Is Seidl's plan optimal for four electrons with a softened Coulomb repulsion?

On a continuous line, the unit cells from x = 0 to 7 have constant densities ρ = A 0.2, B 0.3, C 0.5, D 0.8, E 0.9, F 0.8, G 0.5. Pairs at distance d repel with w = 1/√(d² + 6.25). V is the least mean repulsion of any plan, a joint distribution of the 4 positions with density ρ.

Bounds on V are rounded outwards (lower ones down, upper ones up), and percentages come from the printed numbers. Numbers after “at least” are rounded down, and those after “within” up, as is the constant κ.

With ∫xρ = 16.3 and ∫x²ρ ≈ 77.53, the mean d² of a pair is at most (2/3)(77.53 − 265.69/4) ≈ 7.41, which would need a fixed centre of mass. As w is falling and convex in d², V ≥ 1.623.

The running totals of ρ are 0.2, 0.5, 1, 1.8, 2.7, 3.5, 4. Seidl's plan puts particles where they reach t, t + 1, t + 2 and t + 3, for t uniform in (0, 1), moving linearly through
t | positions | repulsion, at the unrounded positions
0 | 0, 3, 4.22, 5.38 | 1.641
0.2 | 1, 3.25, 4.44, 5.63 | 1.735
0.5 | 2, 3.63, 4.78, 6 | 1.828
0.7 | 2.4, 3.88, 5, 6.4 | 1.829
0.8 | 2.6, 4, 5.13, 6.6 | 1.829
1 | 3, 4.22, 5.38, 7 | 1.828
Integrating over t gives V ≤ 1.785648. The plan would be optimal if w were convex in d, but w is concave below d ≈ 1.77. The tangent at d = 3.19 stays under w down to 0, and using it on that stretch makes w convex and gives V ≥ 1.733439. The two differ because neighbours come within 1.13.

A plan on cell centres becomes a continuous one, with the same distances, when all particles slide together across their cells. This one gives V ≤ 1.792:
probability | cells | d | repulsion, rounded
0.2 | ADEF | 3, 4, 5, 1, 2, 1 | 0.2561 + 0.2120 + 0.1789 + 0.3714 + 0.3123 + 0.3714 = 1.7021
0.3 | BDEG | 2, 3, 5, 1, 3, 2 | 0.3123 + 0.2561 + 0.1789 + 0.3714 + 0.2561 + 0.3123 = 1.6871
0.3 | CDFF | 1, 3, 3, 2, 2, 0 | 0.3714 + 0.2561 + 0.2561 + 0.3123 + 0.3123 + 0.4000 = 1.9082
0.2 | CEEG | 2, 2, 4, 0, 2, 2 | 0.3123 + 0.3123 + 0.2120 + 0.4000 + 0.3123 + 0.3123 = 1.8612

For a lower bound, take any plan and round each coordinate up or down at random, independently and without bias, to a mesh of spacing h. That adds a variance of h²/6 on average, so if w″ ≤ κ the repulsion rises by at most κh²/6 for each pair, or κh² in all. Here w″ peaks at d² = 9.375, and κ = 0.013 suffices. Whatever the plan, each cell's weight goes equally to its ends, giving node occupations m. So for any potential u on the nodes, the rounded plan costs at least the mesh bound, Σmu + min(repulsion − Σu), minimized over all their configurations. For h = 1, with an optimal u rounded:
x = 0, 1, 2, 3, 4, 5, 6, 7: m = 0.1, 0.25, 0.4, 0.65, 0.85, 0.85, 0.65, 0.25; u = 0, 0.114, 0.251, 0.38, 0.436, 0.419, 0.31, 0.161
Rounded down, Σmu is 1.3444 and the minimum is 0.4192, with particles at 3, 3, 5 and 6.

Finer meshes, with upper bounds from sliding plans across cells of side h (the best of which stands for V in gap/V), give
h | nodes | mesh bound | κh², rounded up | V ≥ | V ≤ | gap/V | time
1 | 8 | 1.763 | 0.013 | 1.750 | 1.792 | 2.4% | 0.01 s
1/2 | 15 | 1.7740 | 0.0033 | 1.7707 | 1.7808 | 0.57% | 0.02 s
1/4 | 29 | 1.77680 | 0.00082 | 1.77598 | 1.77847 | 0.14% | 0.05 s
1/8 | 57 | 1.77744 | 0.00021 | 1.77723 | 1.77787 | 0.036% | 0.4 s
1/16 | 113 | 1.777618 | 0.000051 | 1.777567 | 1.777730 | 0.0092% | 6 s

In the finest mesh plan, particles can coincide, and the centre of mass has variance 0.090, against 0.24 in Seidl's. A particle's mean distance to its nearest neighbour, by its cell, is (uncertified)
cell | A | B | C | D | E | F | G
Seidl's plan | 2.62 | 1.94 | 1.43 | 1.17 | 1.16 | 1.17 | 1.43
mesh plan | 2.94 | 2.38 | 1.04 | 0.91 | 0.58 | 0.60 | 1.92

The best of these bounds are 1.777567 ≤ V ≤ 1.777730, so Seidl's plan is too high by at least 0.44%. Changing the range in w = 1/√(d² + s), and taking the better of the mesh h = 1/8 and the bounds from Seidl's plan:
s | V ≥ | V ≤ | Seidl's plan | which is
1 | 2.6847 | 2.6867 | 2.6867 | within 0.075%, but not proved optimal
2.25 | 2.3305 | 2.3316 | 2.3316 | within 0.048%, but not proved optimal
16 | 1.28085 | 1.28111 | 1.28832 | too high by at least 0.56%
56.25 | 0.75574 | 0.75581 | 0.75851 | too high by at least 0.35%